Consistent marginals for the spin-1 XXZ chain with a three-spin term

Each site n ∈ ℤ has a spin Sₙ of length 1 (ħ = 1), and

H = Σₙ [−(SˣₙSˣₙ₊₁ + SʸₙSʸₙ₊₁) − 0.5 SᶻₙSᶻₙ₊₁ + SˣₙSᶻₙ₊₁Sˣₙ₊₂ + SʸₙSᶻₙ₊₁Sʸₙ₊₂].

Bound the ground-state energy per site, e, by requiring a cluster's density matrix to look translation invariant.

Gaps and percentages come from the printed, rounded numbers.

On S₁S₂S₃, sharing each term equally among its copies gives

K = −(1/2) (Sˣ₁Sˣ₂ + Sʸ₁Sʸ₂ + Sˣ₂Sˣ₃ + Sʸ₂Sʸ₃) − (1/4) (Sᶻ₁Sᶻ₂ + Sᶻ₂Sᶻ₃) + Sˣ₁Sᶻ₂Sˣ₃ + Sʸ₁Sᶻ₂Sʸ₃,

whose translates add up to H. The lowest sectors of K begin at −1.569 for total Sᶻ = −2 (3 states), −1.8585 for −1 (6), −1.413 for 0 (7) and −1.437 for 1 (6). The lowest is a root of 8λ⁴ − 4λ³ − 26λ² + 19λ + 4. So e ≥ −1.859 (bounds are verified and rounded outwards). Averaged over translations, the true state has the same reduced density matrix (marginal) on S₁S₂ and S₂S₃, and minimizing ⟨K⟩ under that condition raises the bound to −1.647. To see what matters, each row below requires one more operator to have the same mean on all its copies in the cluster. Each was picked for its gain and simplicity, from up to 13 tried at that step.

operator | copies' means in the previous optimal density matrix | e ≥ | part of the full gain so far
(Sᶻₙ)² | 0.49, 0.79, 0.49 | −1.701 | 75%
Sᶻₙ | −0.25, −0.49, −0.25 | −1.647 | 100%

The multipliers of these conditions add terms that cancel between translates. Rounded, they give the certificate

K′ = −0.5 (Sˣ₁Sˣ₂ + Sʸ₁Sʸ₂) − 0.5 (Sˣ₂Sˣ₃ + Sʸ₂Sʸ₃) − 0.25 Sᶻ₁Sᶻ₂ − 0.25 Sᶻ₂Sᶻ₃ + Sˣ₁Sᶻ₂Sˣ₃ + Sʸ₁Sᶻ₂Sʸ₃ − 0.2 (Sᶻ₁)² + 0.4 (Sᶻ₂)² − 0.2 (Sᶻ₃)² + 0.2 Sᶻ₁ − 0.4 Sᶻ₂ + 0.2 Sᶻ₃.

On |1, −1, −1⟩, |0, 0, −1⟩, |0, −1, 0⟩, |−1, 1, −1⟩, |−1, 0, 0⟩, |−1, −1, 1⟩ the matrix is [[0.4, −0.5, −1, 0, 0, 0], [−0.5, −0.4, −0.5, −0.5, 0, 0], [−1, −0.5, 0.8, 0, −0.5, −1], [0, −0.5, 0, −0.3, −0.5, 0], [0, 0, −0.5, −0.5, −0.4, −0.5], [0, 0, −1, 0, −0.5, 0.4]]. The lowest sectors of K′ begin at −1.533 for total Sᶻ = −2, −1.647 for −1, −1.415 for 0 and −1.634 for 1. So e ≥ −1.647.

On S₁…S₄, equal shares give −1.56651, and equal marginals on S₁S₂S₃ and S₂S₃S₄ give −1.5252.

operator | copies' means in the previous optimal density matrix | e ≥ | part of the full gain so far
(Sᶻₙ)² | 0.41, 0.64, 0.64, 0.41 | −1.5264 | 97%
Sᶻₙ | −0.512, −0.488, −0.488, −0.512 | −1.5255 | 99%

Rounded, the multipliers of these conditions give

K″ = −0.33 (Sˣ₁Sˣ₂ + Sʸ₁Sʸ₂) − 0.34 (Sˣ₂Sˣ₃ + Sʸ₂Sʸ₃) − 0.33 (Sˣ₃Sˣ₄ + Sʸ₃Sʸ₄) − 0.17 Sᶻ₁Sᶻ₂ − 0.16 Sᶻ₂Sᶻ₃ − 0.17 Sᶻ₃Sᶻ₄ + 0.5 (Sˣ₁Sᶻ₂Sˣ₃ + Sʸ₁Sᶻ₂Sʸ₃) + 0.5 (Sˣ₂Sᶻ₃Sˣ₄ + Sʸ₂Sᶻ₃Sʸ₄) − 0.2 (Sᶻ₁)² + 0.2 (Sᶻ₂)² + 0.2 (Sᶻ₃)² − 0.2 (Sᶻ₄)² − 0.03 Sᶻ₁ + 0.03 Sᶻ₂ + 0.03 Sᶻ₃ − 0.03 Sᶻ₄.

The lowest sectors of K″ begin at −1.52545 for total Sᶻ = −2, −1.524 for −1 and −1.434 for 0. So e ≥ −1.5255. The full −1.5252 uses all the conditions, in a separate certificate.

Matrix-product states of bond dimension χ give e ≤ −1.372 (χ = 2), −1.385 (χ = 4), −1.387 (χ = 8) and −1.388 (χ = 16 to 32). The best product state found has −1.258, so the correlation energy is about 0.130. The table's three lower bounds impose no condition, equal means for the terms of H, and equal marginals. The gap from the third to −1.388 is given relative to the correlation energy.

cluster | states | no condition | terms of H | marginals | gap | time
S₁S₂S₃ | 27 | −1.859 | −1.859 | −1.647 | 199% | 0.4 s
S₁…S₄ | 81 | −1.56651 | −1.555 | −1.5252 | 106% | 0.08 s
S₁…S₅ | 243 | −1.508 | −1.485 | −1.465 | 59% | 0.3 s

Hence −1.465 ≤ e ≤ −1.388. The lower bound comes from the marginals on S₁…S₅, by a separate certificate that is not printed. On S₁…S₅, operators outside H close 21% of the gap left at −1.485.

uncertified mean | optimum on 3 spins | on 5 | trial state
SˣₙSˣₙ₊₁ + SʸₙSʸₙ₊₁ | 1.069 | 0.952 | 0.887
SᶻₙSᶻₙ₊₁ | −0.117 | 0.023 | 0.082
SˣₙSᶻₙ₊₁Sˣₙ₊₂ + SʸₙSᶻₙ₊₁Sʸₙ₊₂ | −0.636 | −0.501 | −0.461
(Sᶻₙ)² | 0.567 | 0.569 | 0.589
Sᶻₙ | −0.333 | −0.400 | −0.435

The optimum has entropy under 0.01 bits on S₁S₂S₃ but 1.40 on S₁S₂, a drop that no translation-invariant state can have. On S₁…S₅ the drop is 1.3 bits.

With coefficient g on O = SˣₙSᶻₙ₊₁Sˣₙ₊₂ + SʸₙSᶻₙ₊₁Sʸₙ₊₂, equal marginals within S₁…S₅ and freshly optimized trial states with χ ≤ 16 give:

g | e ≥ | e ≤ | product state | gap | ⟨O⟩ at the optimum | in the trial state
0.25 | −1.112 | −1.081 | −1.028 | 58% | −0.282 | −0.287
0.5 | −1.216 | −1.169 | −1.093 | 62% | −0.493 | −0.398
1 | −1.465 | −1.388 | −1.258 | 59% | −0.501 | −0.461
1.5 | −1.721 | −1.623 | −1.439 | 53% | −0.527 | −0.479
2 | −1.989 | −1.865 | −1.625 | 52% | −0.542 | −0.488